A spin glass with unequal bonds on the square-octagon lattice, repeating every 16 sites

The infinite square-octagon lattice consists of the integer points (x, y) with exactly one coordinate divisible by 3, with metric R² = x² + y². Spins σ = ±1 have H = −Σ J σσ′, with bonds on the pairs at R² = 1 and those at 2. The couplings have periods (6,0) and (0,6). A cell's sites are a (1,0), b (2,0), c (4,0), d (5,0), e (0,1), f (3,1), g (0,2), h (3,2), i (1,3), j (2,3), k (4,3), l (5,3), m (0,4), n (3,4), o (0,5), p (3,5). Two letters name a bond, which may cross into the next cell. Unless listed, J = 1.

Sample 1: J = −1 on ab, ae, ao, cd, fh, gi, gl, hk; J = 2 on cp, im; J = −3 on bp; J = 3 on do, hj, lm.
Sample 2: J = −1 on ab, ij, np; J = −2 on bp, cf; J = 2 on fh, gl; J = −3 on do, jn; J = 3 on ao, bf, im, lm, mo.
Sample 3: J = −1 on ae, ao, bf, cf, fh, ij, np; J = −2 on do, eg; J = 2 on de, gl, jn; J = −3 on cp; J = 3 on hk, mo.
Sample 4: J = −1 on ao, gl, hk; J = −2 on eg, kl; J = 2 on ab, ae, cf, gi, hj, kn; J = −3 on ij; J = 3 on im.

Bound each sample's ground-state energy per cell, E₀, over all configurations of the infinite lattice.

Per cell, E = −S + 2W, where S is the sum of the strengths |J|, and W is that sum over the broken (positive) terms. A loop with a negative product of J is frustrated: it must break a bond. If such loops are weighted so that those through each term add to at most its strength, their total weight is at most W. Those tried here repeat no letter, and loops must close in the infinite lattice.

Sample 1 has S = 34. Its shortest candidates have 4 terms (bfcp, hjnk), and the best weights give W ≥ 2. Breaking bf, hk in every cell would pay for these, but gives abpnjimo no break. Allowing up to 8, 10 terms (4, 12 candidates) gives 5/2, 3.
The certificate puts weight 1/2 on bfcp, hjnk, abpnjimo, cdomlknp, abpcfhjige, bfhklgedcp. So E₀ ≥ −34 + 2·3 = −28.
Setting σ = −1 only on b, d, e, f, g, o breaks cf, hk, mo, so W = 3 and E₀ = −28. The shortest loops proved 67% of W. A ground state can break terms with spare strength only at zero density, and here these are ae, ao, bp, de, do, gi, gl, hj, im, lm.

Sample 2 has S = 42. Its shortest candidates have 4 terms (aedo, hjnk), and the best weights give W ≥ 2. Breaking ae, hj in every cell would pay for these, but gives abpnjimo no break. Allowing up to 8 terms (4 candidates) gives 3.
The certificate puts weight 1 on aedo, hjnk, abpnjimo. So E₀ ≥ −42 + 2·3 = −36.
Setting σ = +1 only on c, d, j, p breaks ab, de, hj, so W = 3 and E₀ = −36. The shortest loops proved 67% of W. Strength is spare on ao, bf, bp, cd, cf, cp, do, eg, fh, gi, gl, im, jn, kl, lm, mo.

Sample 3 has S = 35. Its shortest candidates have 4 terms (aedo, bfcp), and the best weights give W ≥ 2. Breaking ae, bf in every cell would pay for these, but gives abpnjimo no break. Allowing up to 8 terms (6 candidates) gives 3.
The certificate puts weight 1 on aedo, bfcp, cdomlknp. So E₀ ≥ −35 + 2·3 = −29.
Setting σ = −1 only on c, d, e, h, j, k, n breaks ao, bf, kl, so W = 3 and E₀ = −29. The shortest loops proved 67% of W. Strength is spare on ab, cp, de, eg, fh, gi, gl, hj, hk, ij, im, jn, mo.

Sample 4 has S = 36. Its shortest candidates have 4 terms (aedo, giml, hjnk), and the best weights give W ≥ 3.
The certificate puts weight 1 on aedo, giml, hjnk. So E₀ ≥ −36 + 2·3 = −30.
Setting σ = −1 only on g, i, l, m, o breaks do, gl, hk, so W = 3 and E₀ = −30. Strength is spare on ab, ae, bf, bp, cd, cf, cp, eg, fh, gi, hj, ij, im, kl, kn, mo, np.

All this took 0.1 s.